Bounds from concavity in the Kondo lattice model on a chain with four-rings and three sites per cell at n = 1/3

Spin-½ electrons move on an infinite one-dimensional lattice with sites A, B and C in each cell. Each site i also has a localized spin ½, labelled i′. Each cell's bonds, with the far end's cell offset in brackets, are of four types:
  α: A–C
  β: B–C
  γ: A–A(1)
  δ: C–C(1)
Coordination numbers are 3 for A, 1 for B, and 4 for C.

  H = −Σ_bonds t T_ij + Σ_sites J_K S_i·S_i′,

with T_ij = Σ_σ (c†_iσ c_jσ + h.c.), n_i = n_i↑ + n_i↓ and S_i the spin at i. Here t = 1 and J_K = 1. There are n = 1/3 electrons per site, or 1 per cell, and e is the ground-state energy per site. What do energy bounds at other values of J_K prove about w = ⟨∂H/∂J_K⟩ per site, in any ground state at J_K = 1?

Bounds on e and w are rounded outwards (lower ones down, upper ones up). Gaps come from the printed numbers.

Here w = (1/3)⟨S_i·S_i′ on A⟩ + (1/3)⟨S_i·S_i′ on B⟩ + (1/3)⟨S_i·S_i′ on C⟩, averaged over equivalent terms. The ground state at J_K = 1 is a trial state at any other J_K, so e(J_K) ≤ e(1) + (J_K − 1)w. A lower bound at a larger J_K therefore limits w from below, and one at a smaller J_K from above.

Lower bounds come from Anderson's argument. In a symmetry-averaged state equivalent terms have equal means, so one cell of H − μ Σ n_i has the same mean as any cluster operator h with the same total coefficient for each type of term. That mean is at least the lowest level of h over all particle numbers, or the sum of these if several clusters share h. The coefficients are optimized on the sites A0 C0 A1 C1 (I) and A0 B0 C0 A1 (II), and then on A0 B0 C0 A1 C1, there with T_ij and S_i·S_j allowed on further pairs, in 2 s a point. Sites are named by position, so B1 is site B of cell 1. Upper bounds are from matrix-product states of bond dimension up to 56. The gap between the two is given relative to the energy that the upper bound gains over uncorrelated sites, filled at random so as to minimize just the on-site terms.

At J_K = 1, with sites numbered from 1 as listed, the coefficients on four sites, at μ = −2.94, round to
  h on I = −0.86(T_12 + T_34)/2 − 0.78 T_13 − T_24 + 0.87(S_1·S_1′ + S_3·S_3′)/2 + 0.94(S_2·S_2′ + S_4·S_4′)/2 + 2.4(n_1 + n_3)/2 + 2.46(n_2 + n_4)/2.
  h on II = −0.14 T_13 − T_23 − 0.22 T_14 + 0.09 S_1·S_1′ + 0.04 S_4·S_4′ + S_2·S_2′ + 0.06 S_3·S_3′ + 0.35 n_1 + 0.19 n_4 + 2.94 n_2 + 0.48 n_3.
With 0, 1, 2, … electrons the lowest levels are about 0.00, −0.320, −0.323, 0.31, 1.16, 2.74, 4.53, 6.96, 9.72 on I; 0.00, −0.067, −0.061, 0.03, 0.24, 0.73, 1.31, 3.94, 7.92 on II. The proved minima give e ≥ [−0.3228 − 0.0668 − 2.94]/3 ≥ −1.110. A separate certificate, not shown, has less rounded coefficients, and its own minima over all particle numbers give −1.109.

At J_K = 2, the coefficients on four sites, at μ = −3.17, round to
  h on I = −0.9(T_12 + T_34)/2 − 0.85 T_13 − T_24 + 1.76(S_1·S_1′ + S_3·S_3′)/2 + 1.73(S_2·S_2′ + S_4·S_4′)/2 + 2.79(n_1 + n_3)/2 + 2.53(n_2 + n_4)/2.
  h on II = −0.1 T_13 − T_23 − 0.15 T_14 + 0.16 S_1·S_1′ + 0.08 S_4·S_4′ + 2 S_2·S_2′ + 0.27 S_3·S_3′ + 0.24 n_1 + 0.14 n_4 + 3.17 n_2 + 0.64 n_3.
The levels are about 0.00, −0.491, −0.494, 0.14, 1.02, 2.84, 4.84, 7.51, 10.64 on I; 0.00, −0.072, −0.071, 0.01, 0.29, 0.71, 1.25, 3.48, 8.38 on II. The proved minima give e ≥ [−0.4940 − 0.0717 − 3.17]/3 ≥ −1.246. A separate certificate with less rounded coefficients gives −1.245.

The table's other lower bounds, including all those on 5 sites, come from separate certificates that are not shown. Unless stated otherwise, what follows uses the better lower bound in each row.
J_K | lower bound, 4 sites | lower bound, 5 sites | upper bound | uncorrelated sites | gap
0 | −1.057 | −1.057 | – | – | –
0.25 | −1.062 | −1.060 | – | – | –
0.5 | −1.073 | −1.066 | −0.842 | −0.125 | 31%
0.75 | −1.088 | −1.077 | – | – | –
1 | −1.109 | −1.093 | −0.877 | −0.250 | 34%
1.5 | −1.169 | −1.143 | – | – | –
2 | −1.245 | −1.213 | −1.011 | −0.500 | 40%
3 | −1.429 | −1.393 | – | – | –
4 | −1.636 | −1.600 | – | – | –

The chords from J_K = 1 are:
  to 0: w ≤ (−0.877 + 1.057) ≤ 0.180
  to 0.25: w ≤ (−0.877 + 1.060)/0.75 ≤ 0.244
  to 0.5: w ≤ (−0.877 + 1.066)/0.5 ≤ 0.378
  to 0.75: w ≤ (−0.877 + 1.077)/0.25 ≤ 0.800
  to 1.5: w ≥ (−1.143 + 0.877)/0.5 ≥ −0.532
  to 2: w ≥ (−1.213 + 0.877) ≥ −0.336
  to 3: w ≥ (−1.393 + 0.877)/2 ≥ −0.258
  to 4: w ≥ (−1.600 + 0.877)/3 ≥ −0.241
So −0.241 ≤ w ≤ 0.180, from J_K = 4 and 0. The trial state has −0.091 (uncertified). With four sites the range is −0.253 to 0.180. The short chord to 1.5 is not the best, and over so small a step the gap 0.216 amounts to 0.43 in w.

At J_K = 0.5 the best chords go to 4 and 0: w ≥ (−1.600 + 0.842)/3.5 ≥ −0.217 and w ≤ (−0.842 + 1.057)/0.5 ≤ 0.430, against −0.034 in the trial state.
At J_K = 2 the best chords go to 4 and 0: w ≥ (−1.600 + 1.011)/2 ≥ −0.295 and w ≤ (−1.011 + 1.057)/2 ≤ 0.023, against −0.177 in the trial state.
These two ranges overlap, so they do not prove that w changes at all. Concavity also fills in the table: e(1.25) is at least the average of −1.093 and −1.143, so at least −1.118, and at most −0.877 + 0.25 × (0.180) ≤ −0.832.